The best order of 7 unequal ions on a ring

7 classical particles move on a circle of radius 1: 3 of kind A (charge q = 1), 2 of kind B (charge q = 4) and 2 of kind C (charge q = 9). A pair at chord distance r adds qq′/r. Find the order in the ground state, and enclose its energy E₀.

Bounds, including the cost of other orders, are rounded outwards (lower ones down, upper ones up), and the closest rival's energy down and its slack up. Percentages come from the printed bounds.

Clusters first. Each pair is best off diametrically opposite, which gives AA 3 × 0.5, AB 6 × 2, AC 6 × 4.5, BB 1 × 8, BC 4 × 18, CC 1 × 40.5. So E₀ ≥ 161. The sum of a triple's three such pair energies has the minimum (certified as below) AAA 1.732 (×1), AAB 5.032 (×6), AAC 10.305 (×6), ABB 13.321 (×3), ABC 26.573 (×12), ACC 52.820 (×3), BBC 50.162 (×2), BCC 87.046 (×2). Each pair lies in 5 triples, and dividing the total by 5 gives E₀ ≥ 177.09. The 35 clusters of 4, divided by 10, give 190.25. The 21 clusters of 5, divided by 10, give 201.96.

In a fixed cyclic order a pair's angle θ stays between 0 and 2π, and with r = 2 sin(θ/2) its energy has a second derivative of at least (1/8)qq′. Under shifts δ with Σqδ = 0, the pairs' Taylor terms ½ × (1/8)qq′(δ − δ′)² add up to (29/16)Σqδ², as Σq = 29. So trial angles with net torques G (per radian) bound their whole order by E ≥ E_trial − Σ (4/29)G²/q. Take ABACABC at 0, 39.3, 78.6, 133.5, 188.8, 228.8, 305 degrees. For each later particle, a row gives the distance, the pair energy and the torque on that particle, each calculated from the angles.
A₁ | 0.673, 5.94754, 8.3283 | 1.267, 0.78941, 0.4822 | 1.838, 4.89774, 1.0521 | 1.994, 0.50148, −0.0193 | 1.821, 2.19615, −0.4981 | 0.923, 9.74556, −9.3605
B₂ | 0.673, 5.94754, 8.3283 | 1.465, 24.57194, 11.4168 | 1.93, 2.073, 0.2826 | 1.993, 8.02757, −0.3335 | 1.466, 24.55204, −11.3876
A₃ | 0.922, 9.76193, 9.3963 | 1.64, 0.60964, 0.2126 | 1.933, 2.06959, 0.2753 | 1.838, 4.89591, −1.0492
C₄ | 0.928, 9.69683, 9.2545 | 1.478, 24.35581, 11.1005 | 1.995, 40.61167, 1.509
A₅ | 0.684, 5.84761, 8.0331 | 1.698, 5.30053, 1.6496
B₆ | 1.234, 29.17172, 18.602
particle | G | slack
A₁ | 0.0153 | 3.2×10⁻⁵
B₂ | 0.0217 | 1.6×10⁻⁵
A₃ | −0.0245 | 8.3×10⁻⁵
C₄ | 0.0012 | 2.2×10⁻⁸
A₅ | 0.0477 | 0.00031
B₆ | −0.0247 | 2.1×10⁻⁵
C₇ | −0.0367 | 2.1×10⁻⁵
The rows' pair energies sum to 24.07788 + 65.17209 + 17.33707 + 74.66431 + 11.14814 + 29.17172. The minimum for ABACABC is therefore in [221.57072, 221.57121].

trial for ABACABC | lower | upper | gap/E₀
equal spacing | 169 | 229 | 27%
equilibrium rounded to 5° | 221.506 | 221.591 | 0.038%
equilibrium rounded to 1° | 221.483 | 221.581 | 0.044%
equilibrium rounded to 0.1° | 221.57072 | 221.57121 | 0.00022%
Measured from the final upper bound, the cluster bounds leave 27%, 20%, 14% and 8.9%.

The closest rival, ABBACAC, taken at 0, 39, 95, 134, 189, 247, 305, has the torques −0.081, 0.428, −0.428, 0.081, −0.138, 0, 0.138, so it can't go below its energy less its slack, 221.6470 − 0.0151 = 221.6319. Certifying all 18 orders (up to rotation and reflection) at their equilibria, in interval arithmetic, took 0.03 s. The table has the lowest 14 and the highest two.
rank | order | spacings, each to the nearest degree | E, at least
1 | ABACABC | 39, 39, 55, 55, 40, 76, 55 | 221.57116
2 | ABBACAC | 39, 56, 39, 55, 58, 58, 55 | 221.6451
3 | AACABBC | 24, 55, 55, 39, 56, 76, 55 | 221.709
4 | ABABCAC | 39, 37, 38, 75, 58, 58, 55 | 221.935
5 | AABCABC | 23, 37, 75, 55, 40, 76, 53 | 221.955
6 | AACBABC | 24, 55, 75, 38, 38, 75, 55 | 221.957
7 | AABCBAC | 23, 37, 76, 76, 40, 55, 53 | 221.961
8 | AABBCAC | 23, 37, 56, 76, 58, 58, 53 | 222.072
9 | AABACBC | 23, 37, 39, 55, 77, 77, 53 | 222.090
10 | AAACBBC | 22, 22, 53, 76, 57, 76, 53 | 222.120
11 | AABCACB | 22, 36, 75, 58, 58, 75, 36 | 222.476
12 | ABABACC | 39, 37, 37, 39, 55, 99, 55 | 222.531
13 | AABBACC | 23, 36, 55, 39, 55, 99, 53 | 222.62
14 | AAABCBC | 22, 21, 36, 75, 77, 77, 52 | 222.66
17 | AAABBCC | 22, 21, 35, 55, 76, 99, 52 | 223.26
18 | AAABCCB | 20, 20, 35, 75, 99, 75, 35 | 223.78
The first equilibrium's energy is at most 221.57117. So 221.57116 ≤ E₀ ≤ 221.57117, and the ground state is ABACABC. Any inequivalent order costs at least 0.073 more, about 0.033% of E₀.